Seven quantum particles joined as a network of 10 bonds: bounds from springs

Seven distinguishable particles of mass 1 move in the three-dimensional continuum at zero total momentum. They are bonded along 12, 13, 14, 15, 16, 23, 34, 36, 45, 57, and H = Σpᵢ²/2mᵢ + Σ_bonds v(r), with ħ = 1. Bound the ground-state energy E for v = −1/r and v = r⁴.

Bounds are rounded outwards (lower ones down, upper ones up), and the constants in their formulas in the safe direction. Percentages come from the printed numbers.

If the kinetic energy is at least Σap², with each p conjugate to its bond, then E is at least the sum of the lowest levels e(a) of ap² + v. The naive split divides each particle's 1/2m equally among its bonds. Any springs kr²/2 on the bonds give a split that wastes nothing: if their ground state has ⟨r²⟩ = (3/2)D on a bond, then a = kD²/2 and p = Σₗ⟨rₗ·r⟩pₗ/⟨r²⟩ (optimized Hall–Post). In the tables D, a and e are rounded down in turn, and sums count each bond of a row. For k = 1 the normal modes' z = ω² solve (z − 2)(z⁵ − 18z⁴ + 120z³ − 360z² + 462z − 182) = 0, and are 0.682, 2, 2.19, 3.87, 5.21, 6.06, so Σω = ΣD ≈ 10.43.
bonds | naive a | D | a
12, 16 | 1/10 + 1/4 = 7/20 | 1.04569 | 0.54673
13 | 1/10 + 1/8 = 9/40 | 0.86705 | 0.37588
14 | 1/10 + 1/6 = 4/15 | 0.93820 | 0.44010
15 | 1/10 + 1/6 = 4/15 | 1.01466 | 0.51476
23, 36 | 1/4 + 1/8 = 3/8 | 1.06513 | 0.56725
34 | 1/8 + 1/6 = 7/24 | 1.00217 | 0.50217
45 | 1/6 + 1/6 = 1/3 | 1.06073 | 0.56257
57 | 1/6 + 1/2 = 2/3 | 1.32401 | 0.87650

For v = −1/r, scaling gives e(a) = −0.25/a. The best springs obey k ∝ 1/D^(3/2), solved by iteration (0.06 s) and rounded.
bond | naive e | e at k = 1 | tuned k | D | a | e
12 (×2) | −0.7143 | −0.4573 | 0.66 | 1.2649 | 0.5279 | −0.4736
13 | −1.1112 | −0.6652 | 1 | 0.9610 | 0.4617 | −0.5415
14 | −0.9375 | −0.5681 | 0.87 | 1.0536 | 0.4828 | −0.5179
15 | −0.9375 | −0.4857 | 0.67 | 1.2524 | 0.5254 | −0.4759
23 (×2) | −0.6667 | −0.4408 | 0.64 | 1.2936 | 0.5354 | −0.4670
34 | −0.8572 | −0.4979 | 0.78 | 1.1319 | 0.4996 | −0.5005
45 | −0.7500 | −0.4444 | 0.62 | 1.3222 | 0.5419 | −0.4614
57 | −0.3750 | −0.2853 | 0.19 | 2.8991 | 0.7984 | −0.3132
Summing over bonds gives E ≥ −7.7304 (naive), −4.7428 (k = 1) and −4.6916 (tuned k). Parabolas α + 0.112 kr²/2 that touch v lie above it, so envelope theory gives Σα + (3/2)Σω ≤ −6.2490 + 12.4440 × √0.112, and E ≤ −2.0844. A Gaussian with variances sD has ⟨H⟩ ≤ 3.1110/s − 7.0384/√s, so E ≤ −3.9809 at s = 0.781. Write it as exp(−ρ²/4s). Any function of this hyperradius ρ sees at most −0.69134∇² − 28.596/ρ in 18 dimensions, the operator that reproduces those terms, so E ≤ −4.0928.
Thus −4.6916 ≤ E ≤ −4.0928. Relative to the best upper bound, the three splits fall short by 89%, 16% and 15%, and the envelope misses by 49%. Tuning the springs closes 8% of the gap left at k = 1.

For v = r⁴, scaling gives e(a) ≥ 3.79967 a^(2/3). The best springs obey k ∝ D, solved by iteration (0.06 s) and rounded.
bond | naive e | e at k = 1 | tuned k | D | a | e
12 (×2) | 1.887 | 2.5405 | 0.85 | 1.13936 | 0.55171 | 2.5559
13 | 1.405 | 1.9789 | 0.73 | 0.96925 | 0.34289 | 1.8614
14 | 1.574 | 2.1984 | 0.78 | 1.04478 | 0.42571 | 2.1502
15 | 1.574 | 2.4405 | 0.83 | 1.11016 | 0.51146 | 2.4300
23 (×2) | 1.975 | 2.6037 | 0.87 | 1.15468 | 0.57997 | 2.6425
34 | 1.671 | 2.4005 | 0.83 | 1.10761 | 0.50912 | 2.4226
45 | 1.826 | 2.5893 | 0.86 | 1.15222 | 0.57087 | 2.6147
57 | 2.899 | 3.4800 | 1 | 1.33146 | 0.88639 | 3.5061
Summing over bonds gives E ≥ 18.673 (naive), 25.3760 (k = 1) and 25.3818 (tuned k). Parabolas α + 4 kr²/2 that touch v lie below it, so envelope theory gives Σα + (3/2)Σω ≥ −7.218 + 14.447 × √4, and E ≥ 21.676. A Gaussian with variances sD has ⟨H⟩ ≤ 3.6119/s + 192.81 s², so E ≤ 25.703 at s = 0.211. Functions of its hyperradius see at most −0.80265∇² + 0.53559 ρ⁴ in 18 dimensions, so E ≤ 25.618.
Thus 25.3818 ≤ E ≤ 25.618. Relative to the best upper bound, the three splits fall short by 27%, 0.94% and 0.92%, and the envelope misses by 15%. Tuning the springs closes 2% of the gap left at k = 1.